Two-electron density-matrix bounds for heptafulvene (C₈H₈), (8e, 8o)

The model geometry is planar C2v, with these bond lengths in Å: C1–C2 1.35; C2–C3, C2–C8 1.45; C3–C4, C7–C8 1.34; C4–C5, C6–C7 1.44; C5–C6 1.35; C1–H1, C1–H2 1.08; C3–H3, C8–H8 1.08; C4–H4, C7–H7 1.08; C5–H5, C6–H6 1.08. Angles: C3–C2–C1 119°, C4–C3–C2 131°, H1–C1–C2 122°, H3–C3–C2 113°, H4–C4–C3 116°, H5–C5–C4 115°. H is the Coulomb Hamiltonian of 8 electrons in the 8 natural orbitals of a ¹A₁ CASSCF/6-31G solution, with 24 inner orbitals (14 a₁, 10 b₂) kept full. This finite model is defined by its integrals in double precision, and its lower bounds say nothing about the continuum.

Orbitals (C2v labels; main atomic weights):
1 (b₁): π(C–C); C3/C8 2p 28%, C4/C7 2p 25%, C5/C6 2p 23%
2 (b₁): π(C1–C2, C5–C6); C5/C6 2p 44%, C2 2p 26%
3 (a₂): π(C3–C4, C7–C8); C4/C7 2p 52%, C3/C8 2p 43%
4 (b₁): mixed π; C5/C6 2p 27%, C1 2p 26%, C3/C8 2p 23%
5 (a₂): mixed π; C5/C6 2p 45%, C3/C8 2p 41%
6 (b₁): π*(C1–C2); C1 2p 36%, C4/C7 2p 33%, C2 2p 18%
7 (a₂): π*(C–C); C5/C6 2p 50%, C4/C7 2p 34%
8 (b₁): π*(C–C); C3/C8 2p 36%, C2 2p 33%, C4/C7 2p 18%

The determinant Φ with occupations |22220000⟩ lies at −307.4219 hartree. E is H's lowest singlet eigenvalue, in millihartree (mEh) from there, and −E will be called the correlation energy. How closely does each positivity condition bound E, and what does it forbid?

Energy bounds are rounded outwards (lower ones down, upper ones up). The gaps and percentages that follow come from the printed numbers, and are rounded down where marked ≥.

⟨H⟩ is linear in the one- and two-electron density matrices (the moments), so its minimum under conditions that every state obeys is a lower bound, here certified in interval arithmetic. The minimizing moments are called the optimum. With annihilators a, occupations n = a†a and their total N, ⟨B†B⟩ ≥ 0 for any linear combination B of monomials aa (D), a†a† (Q) or a†a (G). For aaa (T1) or a†aa (T2), the three-electron terms cancel in ⟨B†B + BB†⟩ ≥ 0. The moments are spin-invariant, and obey the sum rules ⟨X(N − 8)⟩ = ⟨XS_z⟩ = 0 for X = 1 or a†a. So the 8 electrons form 10 singlet and 18 triplet pairs, as do the 8 holes. The 583 distinct moments fill blocks of these sizes.
operators | A₁ | A₂ | B₁ | B₂
D, Q, spin 0 | 21 | 0 | 0 | 15
D, Q, spin 1 | 13 | 0 | 0 | 15
G, spin 0 | 34 | 0 | 0 | 30
G, spin 1 | 34 | 0 | 0 | 30
T1, spin 1/2 | 0 | 83 | 85 | 0
T1, spin 3/2 | 0 | 31 | 25 | 0
T2, spin 1/2 | 0 | 252 | 260 | 0
T2, spin 3/2 | 0 | 114 | 110 | 0

H couples Φ by V = 63 mEh to a function with occupations |22200200⟩ that lies Δ = 461 above it, so those two alone reach about Δ/2 − √(V² + Δ²/4) = −8.5. Full CI (900 ¹A₁ functions) gives a state Ψ with the leading weights |22220000⟩ 0.812, |22200200⟩ 0.019, |22111100⟩ 0.015, |22202000⟩ 0.014, |21210200⟩ 0.011, |21212000⟩ 0.010 and occupations 1.945, 1.913, 1.909, 1.832, 0.148, 0.141, 0.059, 0.055. Ψ proves E ≤ −120.454 and is numerically exact, so a lower bound's gap to that is its own slack. Among cheaper upper bounds, CISD (81 functions) gives −106.7, CISDT (289 functions) gives −107.9 and CISDTQ (611 functions) gives −119.83.

In the ladder, Pauli caps each spin orbital at one electron. An eigenvalue is the least value of a condition's mean square over B with coefficients of norm 1, and the last column has those below −10⁻⁵ of the next two conditions, at each optimum.
conditions | E ≥ | gap | gap over −E | seconds | eigenvalues
D | −2594 | 2473.546 | 2054% | 0.09 | Q −2.9, G −12
D+Pauli | −2150 | 2029.546 | 1685% | 0.1 | Q −1.0, G −5.9
DQ | −1052 | 931.546 | 773% | 0.1 | G −3.0, T1 −0.50
DG | −139.97 | 19.516 | 16% | 0.2 | Q −0.032, T1 −0.033
DQG | −135.75 | 15.296 | 13% | 0.2 | T1 −0.018, T2 −0.029
DQG+T1 | −125.90 | 5.446 | 4.5% | 0.5 | T2 −0.0068
DQG+T2 | −121.060 | 0.606 | 0.50% | 3.8 | –
DQG+T1+T2 | −121.060 | 0.606 | 0.50% | 4.9 | –

D alone lets orbital 2 [π(C1–C2, C5–C6)] hold 3.86 electrons, and Pauli closes 18% of the D gap.

The D+Pauli optimum violates Q, for example on orbitals 2 [π(C1–C2, C5–C6)] and 3 [π(C3–C4, C7–C8)]. For B = a†₂↑a†₃↓, B†B = (1−n₂↑)(1−n₃↓) = 1 − n₂↑ − n₃↓ + n₂↑n₃↓ has the mean 0.003 in Ψ, but −0.915 in that optimum. In all, Q closes 54% of the D+Pauli gap. Imposing this inequality alone gives E ≥ −2101, or 4.5% of the gain from Q. All of Q on these 2 orbitals gives E ≥ −2064, or 7.8% of that gain.

The DQ optimum violates G, for example on orbitals 1 [π(C–C)], 3 [π(C3–C4, C7–C8)] and 7, 8 [π*(C–C)]. Take B₁ = a†₃↓a₇↓ and B₂ = a†₁↑a₈↑.
rounded mean of | Ψ | DQ
B₁†B₁ = (1−n₃↓)n₇↓ = n₇↓ − n₃↓n₇↓ | 0.008 | −0.147
B₂†B₂ = (1−n₁↑)n₈↑ = n₈↑ − n₁↑n₈↑ | 0.006 | −0.153
B₁†B₂ = a†₇↓a₃↓a†₁↑a₈↑ = −a†₁↑a†₇↓a₈↑a₃↓ | −0.002 | −0.901
The last column's −0.153 for B₂ is already impossible, and the cross term makes it worse. For B = B₁ + B₂, ⟨B†B⟩ = −0.147 − 0.153 − 2×0.901 = −2.102, against 0.010 in Ψ. In all, G closes 98% of the DQ gap. Imposing this 2×2 block alone gains next to nothing. All of G on these 4 orbitals gives E ≥ −1035, or 1.9% of the gain from G.

The DG optimum violates Q, for example on orbitals 2 [π(C1–C2, C5–C6)], 3 [π(C3–C4, C7–C8)], 4, 5 [mixed π] and 6 [π*(C1–C2)]. Take B₁ = a†₄↑a†₅↓, B₂ = a†₃↓a†₆↑ and B₃ = a†₂↑a†₅↓.
rounded mean of | Ψ | DG
B₁†B₁ = (1−n₄↑)(1−n₅↓) = 1 − n₄↑ − n₅↓ + n₄↑n₅↓ | 0.0455 | 0.0618
B₂†B₂ = (1−n₃↓)(1−n₆↑) = 1 − n₃↓ − n₆↑ + n₃↓n₆↑ | 0.0303 | 0.0145
B₃†B₃ = (1−n₂↑)(1−n₅↓) = 1 − n₂↑ − n₅↓ + n₂↑n₅↓ | 0.0273 | 0.0090
B₁†B₂ = a₅↓a₄↑a†₃↓a†₆↑ = a†₃↓a†₆↑a₅↓a₄↑ | 0.0009 | 0.0099
B₁†B₃ = −(1 − n₅↓)a†₂↑a₄↑ | −0.0184 | −0.0169
B₂†B₃ = a₆↑a₃↓a†₂↑a†₅↓ = a†₂↑a†₅↓a₆↑a₃↓ | 0.0046 | 0.0092
For B = B₁ − 2B₂ + 3B₃, the last column gives ⟨B†B⟩ = 0.0618 + 4×0.0145 + 9×0.0090 − 4×0.0099 − 6×0.0169 − 12×0.0092 = −0.0506, against 0.2432 in Ψ. In all, Q closes 22% of the DG gap. Imposing this 3×3 block alone gives E ≥ −139.95, or 0.5% of the gain from Q. All of Q on these 5 orbitals gives E ≥ −139.68, or 6.9% of that gain.

The DQG optimum violates T1, for example on orbitals 2 [π(C1–C2, C5–C6)], 3 [π(C3–C4, C7–C8)], 4 [mixed π] and 6 [π*(C1–C2)]. Take B₁ = a₆↓a₃↑a₂↑ and B₂ = a₆↓a₄↑a₃↑ (braces are anticommutators).
rounded mean of | Ψ | DQG
{B₁†, B₁} = n₂↑n₃↑n₆↓ + (1−n₂↑)(1−n₃↑)(1−n₆↓) = 1 − n₂↑ − n₃↑ − n₆↓ + n₂↑n₃↑ + n₂↑n₆↓ + n₃↑n₆↓ | 0.0413 | 0.0482
{B₂†, B₂} = n₃↑n₄↑n₆↓ + (1−n₃↑)(1−n₄↑)(1−n₆↓) | 0.0214 | 0.0071
{B₁†, B₂} = −[n₃↑n₆↓ − (1−n₃↑)(1−n₆↓)]a†₂↑a₄↑ = (1 − n₃↑ − n₆↓)a†₂↑a₄↑ | −0.0206 | −0.0218
In the last column the cross term's size exceeds the Cauchy–Schwarz limit √(0.0482×0.0071) = 0.0185. For B = B₁ + 2B₂, ⟨B†B + BB†⟩ = 0.0482 + 4×0.0071 − 4×0.0218 = −0.0106, against 0.0445 in Ψ. In all, T1 closes 64% of the DQG gap. Imposing this 2×2 block alone gains next to nothing. All of T1 on these 4 orbitals gives E ≥ −135.70, or 0.5% of the gain from T1.

The DQG optimum violates T2, for example on orbitals 1 [π(C–C)], 2 [π(C1–C2, C5–C6)] and 4 [mixed π]. Take B₁ = a†₄↓a₄↑a₂↑, B₂ = a†₂↓a₄↑a₁↑ and B₃ = a†₁↓a₄↑a₂↑.
rounded mean of | Ψ | DQG
{B₁†, B₁} = n₂↑n₄↑(1−n₄↓) + (1−n₂↑)(1−n₄↑)n₄↓ = n₄↓ + n₂↑n₄↑ − n₂↑n₄↓ − n₄↑n₄↓ | 0.0256 | 0.0246
{B₂†, B₂} = n₁↑(1−n₂↓)n₄↑ + (1−n₁↑)n₂↓(1−n₄↑) | 0.0189 | 0.0164
{B₃†, B₃} = (1−n₁↓)n₂↑n₄↑ + n₁↓(1−n₂↑)(1−n₄↑) | 0.0145 | 0.0084
{B₁†, B₂} = −[n₄↑ + (1−n₄↑)]a†₂↑a†₂↓a₄↓a₁↑ = −a†₂↑a†₂↓a₄↓a₁↑ | −0.0066 | −0.0022
{B₁†, B₃} = −[n₂↑n₄↑ − (1−n₂↑)(1−n₄↑)]a†₁↓a₄↓ = (1 − n₂↑ − n₄↑)a†₁↓a₄↓ | −0.0096 | −0.0103
{B₂†, B₃} = −[n₄↑ + (1−n₄↑)]a†₁↑a†₁↓a₂↓a₂↑ = −a†₁↑a†₁↓a₂↓a₂↑ | −0.0064 | −0.0128
For B = B₁ + B₂ + 2B₃, the last column gives ⟨B†B + BB†⟩ = 0.0246 + 0.0164 + 4×0.0084 − 2×0.0022 − 4×0.0103 − 4×0.0128 = −0.0222, against 0.0253 in Ψ. In all, T2 closes 96% of the DQG gap. Imposing this 3×3 block alone gives E ≥ −135.70, or 0.3% of the gain from T2. All of T2 on these 3 orbitals gives E ≥ −135.66, or 0.6% of that gain.

T2 closes 89% of the DQG+T1 gap. Its eigenvalue −0.0068 at that optimum belongs to B = 0.27 n₆↓a₄↑ + 0.25 n₆↑a₄↑ + 0.17 a†₂↓a₄↓a₄↑ − 0.17 n₆↑a₂↑ − 0.16 n₆↓a₂↑ + …

The optima's moments, here and above, are uncertified. In this selection, n with no arrow counts both spins, and S is an orbital's spin.
rounded mean of | Ψ | DQG+T1+T2 | DQG+T1 | DQG | DQ
n₁ | 1.945 | 1.945 | 1.944 | 1.939 | 1.000
n₂ | 1.913 | 1.912 | 1.907 | 1.907 | 1.000
n₃ | 1.909 | 1.907 | 1.903 | 1.900 | 1.000
n₄ | 1.832 | 1.828 | 1.812 | 1.791 | 1.000
n₅ | 0.148 | 0.150 | 0.165 | 0.179 | 1.000
n₆ | 0.141 | 0.143 | 0.153 | 0.159 | 1.000
n₇ | 0.059 | 0.059 | 0.060 | 0.065 | 1.000
n₈ | 0.055 | 0.055 | 0.056 | 0.060 | 1.000
a†₆↑a†₆↓a₄↓a₄↑ | −0.135 | −0.138 | −0.148 | −0.173 | −0.172
a†₅↑a†₅↓a₄↓a₄↑ | −0.117 | −0.117 | −0.112 | −0.094 | 0.024
a†₅↑a†₅↓a₃↓a₃↑ | −0.077 | −0.078 | −0.078 | −0.096 | −0.003
S₂·S₄ | −0.025 | −0.025 | −0.023 | −0.022 | 0.134
S₃·S₄ | −0.020 | −0.020 | −0.017 | −0.018 | 0.044

So −121.060 ≤ E ≤ −120.454. CISD provably holds at least 106.7/135.75 ≥ 78.6% of the correlation energy by DQG, and 106.7/121.060 ≥ 88.1% by DQG+T1+T2.